Delsarte–Yudin bounds for 62 particles on the sphere S² with the attractive–repulsive power law r³ − 5r

N = 62 classical particles lie on the unit sphere in ℝ³, and r is the chord between two. The energy E sums r³ − 5r over all 1891 pairs, and E₀ is its minimum. Particles may coincide.

Bounds are rounded outwards (lower ones down, upper ones up). Gaps and the slack on the trial come from the printed bounds, and shares of the slack are rounded so that they add up.

Write r³ − 5r as f(t), with t = x·y = 1 − r²/2. The zonal polynomials of S² are P₁ = t, P₂ = (3t² − 1)/2, P₃ = (5t³ − 3t)/2, P₄ = (35t⁴ − 30t² + 3)/8, P₅ = (63t⁵ − 70t³ + 15t)/8, … By the addition theorem, each structure factor S_k = 1 + (1/31) Σ_pairs P_k(t) is a sum of squares. For h = Σ c_k P_k,
E = 1922 c₀ − 31 h(1) + Σ_pairs (f − h) + 31 Σ_(k≥1) c_k S_k,
so E₀ ≥ 1922 c₀ − 31 h(1) if h ≤ f and c₁, c₂, … ≥ 0. Numerically f = −3.47 − 0.114 P₁ + 1.71 P₂ + 0.541 P₃ + 0.289 P₄ + 0.183 P₅ + 0.127 P₆ + … The negative P₁ term rules out h = f.

Linear programs find h, and interval arithmetic proves h ≤ f. The dual optimum (uncertified) gives a particle w partners at each contact point t, and its first negative S_k shows the least degree worth trying next.
degree | t (w) with w ≥ 0.01 | f(t) | lower bound | next S_k ≤ −0.002 (k ≤ 30) | seconds
1 | 0.167 (61) | −4.303 | −8138 | S₂ = −27 | 0.04
2 | 0.568 (61) | −3.844 | −7271 | S₃ = −23 | 0.06
3 | −0.264 (22.2), 0.684 (38.8) | −3.93, −3.472 | −6884 | S₄ = −12 | 0.1
4 | −0.008 (27.1), 0.761 (33.9) | −4.237, −3.126 | −6843 | S₅ = −14 | 0.07
5 | −0.484 (9.1), 0.223 (27.8), 0.819 (24.1) | −3.501, −4.296, −2.791 | −6775.2 | S₆ = −6.8 | 0.08
7 | −0.263 (15), 0.431 (29), 0.883 (17) | −3.932, −4.12, −2.305 | −6748.4 | S₈ = −15 | 0.07
9 | −0.406 (9), 0.122 (17.4), 0.587 (22.1), 0.91 (12.5) | −3.669, −4.299, −3.794, −2.045 | −6738.7 | S₁₀ = −9.3 | 0.1
12 | −0.636 (2.3), −0.351 (6.7), 0.026 (12.2), 0.413 (16.9), 0.732 (14.8), 0.934 (8.1) | −3.126, −3.777, −4.26, −4.146, −3.268, −1.769 | −6732.0 | S₁₃ = −4.1 | 0.1
30 | −0.66 (1.7), …, 0.615 (7.8), 0.724 (5.1), 0.84 (7.4), 0.95 (5.3) | −3.061, …, −3.712, −3.305, −2.647, −1.55 | −6730.1 | – | 0.2

The best of 300 descents has, numerically, the point group C1, 62 inequivalent sites and the Delaunay coordinations 4 (×6), 5 (×10), 6 (×40), 7 (×4), 9 (×2), with t from −0.985 to 0.957. Its S_k start 16, 0.073, 0.25, 0.044, 0.049, 0.057. Its verified energy gives −6730.1 ≤ E₀ ≤ −6697.2. Random positions average −6555.5, so the correlation energy (the amount that the upper bound saves) is 141.7. Relative to the correlation energy, the gap is 1000% at degree 1, 405% at 2, 132% at 3, 103% at 4, 55% at 5, 36% at 7, 29% at 9, 25% at 12 and 23% at 30.

A short certificate is exactly
h = −3.5132 + 1.528 P₂ + 0.723 P₃ + 0.084 P₄ + 0.313 P₅ + 0.126 P₇ + 0.026 P₈ + 0.028 P₉ + 0.031 P₁₀ + 0.014 P₁₂,
with h ≤ f proved on 28 subintervals. It has h(1) = −0.6402 against f(1) = 0, so E₀ ≥ −6732.6. Its slack on the trial is 35.4. From unrounded values, the S_k supply 28.1% of that, including S₂ (9.8%) and S₃ (16.0%). The table shares out the rest, assigning the trial's pairs to the nearest local minimum of f − h.
t | P₂, P₃, P₄, P₅, P₇, P₈, P₉, P₁₀, P₁₂ | f | h | pairs | share of slack
−0.635 | 0.105, 0.312, −0.426, 0.237, −0.296, 0.284, −0.077, −0.163, −0.176 | −3.1284 | −3.1284 | 201 | 66.7%
−0.377 | −0.287, 0.432, −0.07, −0.298, 0.071, −0.281, 0.137, 0.154, 0.029 | −3.7273 | −3.7279 | 241 | 0.7%
0.026 | −0.499, −0.039, 0.372, 0.049, −0.057, 0.267, 0.063, −0.237, 0.214 | −4.2597 | −4.2601 | 394 | 1.0%
0.436 | −0.215, −0.447, −0.18, 0.216, 0.076, −0.22, −0.249, −0.008, 0.191 | −4.1123 | −4.1126 | 451 | 0.9%
0.734 | 0.308, −0.112, −0.375, −0.406, 0.03, 0.245, 0.314, 0.217, −0.173 | −3.2589 | −3.2591 | 382 | 1.1%
0.933 | 0.806, 0.631, 0.426, 0.21, −0.172, −0.305, −0.384, −0.407, −0.299 | −1.7812 | −1.7814 | 222 | 1.5%

The same h gives E₀ ≥ −1.7566N² + 0.3201N for every N.
N | lower | upper
60 | −6304.6 | −6271.5
61 | −6516.8 | −6482.6
62 | −6732.6 | −6697.2
63 | −6951.8 | −6915.3
64 | −7174.6 | −7136.8